The Hartree–Fock weight in the cyclopentadienyl anion, from energy moments

The cyclopentadienyl anion, C₅H₅⁻, is the planar ring CH–CH–CH–CH–CH, numbered 1 to 5 in that order. The ring atoms lie on a circle in the yz plane, with z pointing from its centre to C1 and numbers increasing from +z towards +y, and outside bonds are radial. Its bonds, and their symmetric copies, are C1–C2 = 1.42 and C–H = 1.09 Å. Ĥ is the Coulomb Hamiltonian of 6 π electrons (30 more are frozen) in 5 orbitals: π₁² π₂² π₃² of Hartree–Fock (RHF) in cc-pVDZ, and the 2 virtual π combinations closest to the STO-3G space. Its rounded integrals define a finite-basis problem, not the continuum one. Energies are in mEh, with totals counted from E(RHF) = −192.206 Eh. The Fock levels are π₁ −264, π₂ −56, π₃ −56, π₄ 581 and π₅ 581. Percentages are uncertified weights of vectors in excitations i → a of the RHF determinant (only the largest are listed).

ψ is the lowest of 28 ¹A₁ states (in C₂v), with energy E₀. Bound w = |⟨Φ|ψ⟩|², for the RHF determinant Φ, from its Lanczos coefficients a_k (diagonal) and b_k, which encode its energy moments, and a sharp floor under the second level. Bounds are rounded outwards. Widths are taken from the printed bounds; other table entries, intermediate steps and diagnostics use unrounded values.

As exceptions, (V/D)², the share of the variance and the share of the slack come from the printed numbers.

The second ¹A₁ level (40% π₃ → π₅), rounded down, is β = 308. A verified Cholesky factorization of Ĥ − β plus a rank-one term proves that only ψ lies below it (this step needs the whole matrix, and is not timed below). So w is Φ's whole weight below 308. These are the heaviest excitations in ψ, each with the norm V and mean energy D of its part of ĤΦ, and the first-order weight (V/D)² (all uncertified):
excitation | coupling V | energy D | (V/D)² | weight in ψ
π₁ π₂ → π₄ π₅ | 63 | 1026 | 0.0038 | 0.0074
π₂ π₃ → π₄ π₅ | 75 | 865 | 0.0075 | 0.0065
π₂² → π₄² | 67 | 840 | 0.0064 | 0.0052
π₂² → π₅² | 67 | 840 | 0.0064 | 0.0052
π₃² → π₅² | 67 | 840 | 0.0064 | 0.0052

Their V² make up 63% of the variance, b₁² = 190.92². With a₁ = 0, Cantelli's inequality gives w ≥ 308²/(308² + 190.92²) ≈ 0.722. Next, a₂ = 883.44, so the Ritz values are 441.72 ∓ √(441.72² + 190.92²) = −39.49 and 922.93. As E₀ is below the first, averaging (Ĥ − 922.93)² in Φ gives w ≤ (190.92² + 922.93²)/962.42² ≈ 0.959 (Gauss). For the other side, the pivots of the Lanczos matrix minus β start from d₁ = −308, with d₂ = 883.44 − 308 + 190.92²/308 = 693.8. Closing the chain with a* = β + b₂²/d₂ = 308 + 262.22²/693.8 = 407.1 makes β an eigenvalue, with the levels −46.8, 308 and 1029.4 (Gauss–Radau) and the lowest eigenvector (1, −0.2452, 0.1416). No spectrum with these moments has less weight below β (Chebyshev–Markov–Stieltjes), so w ≥ 1/(1 + 0.2452² + 0.1416²) ≈ 0.925.

Repeating this for 4 steps (0.1 ms to find a_k and b_k), the lowest levels also enclose E₀ (Lehmann, Ritz). The last column uses the uncertified w = 0.95414:
k | a_k | b_k | d_k | a* | E₀ ≥ | E₀ ≤ | w ≥ | w ≤ | width/(1 − w)
1 | 0 | 191 | −308 | 190 | −118.4 | 0 | 0.722 | 1 | 6.1
2 | 883 | 262 | 694 | 407 | −46.9 | −39.4 | 0.925 | 0.959 | 0.74
3 | 1653 | 295 | 1246 | 378 | −41.49 | −41.23 | 0.9529 | 0.9545 | 0.035
4 | 1365 | 219 | 987 | 357 | −41.3061 | −41.2992 | 0.954101 | 0.954152 | 0.0011

At k = 3, 78% of the slack is in the lower bound, whose spectrum puts 0.0029 at 308. The true second level has no weight, and the heaviest excited levels have 0.0027 at 758 (45% π₂ π₃ → π₄ π₅), 0.039 at 827 (26% π₁ π₂ → π₄ π₅) and 0.0021 at 1181 (26% π₁ π₂ π₃ → π₄ π₅²), uncertified. Lowering β to 133 or 29 would leave w ≥ 0.9499 or 0.933. Knowing E₀ = −41.30 would give Eckart's w ≥ 308/349.30 ≈ 0.881, and Gordon's w ≤ 1/(1 + (41.30/190.92)²) ≈ 0.956, and then [0.9504, 0.9542] at k = 2, [0.95400, 0.95415] at k = 3 and [0.9541370, 0.9541409] at k = 4.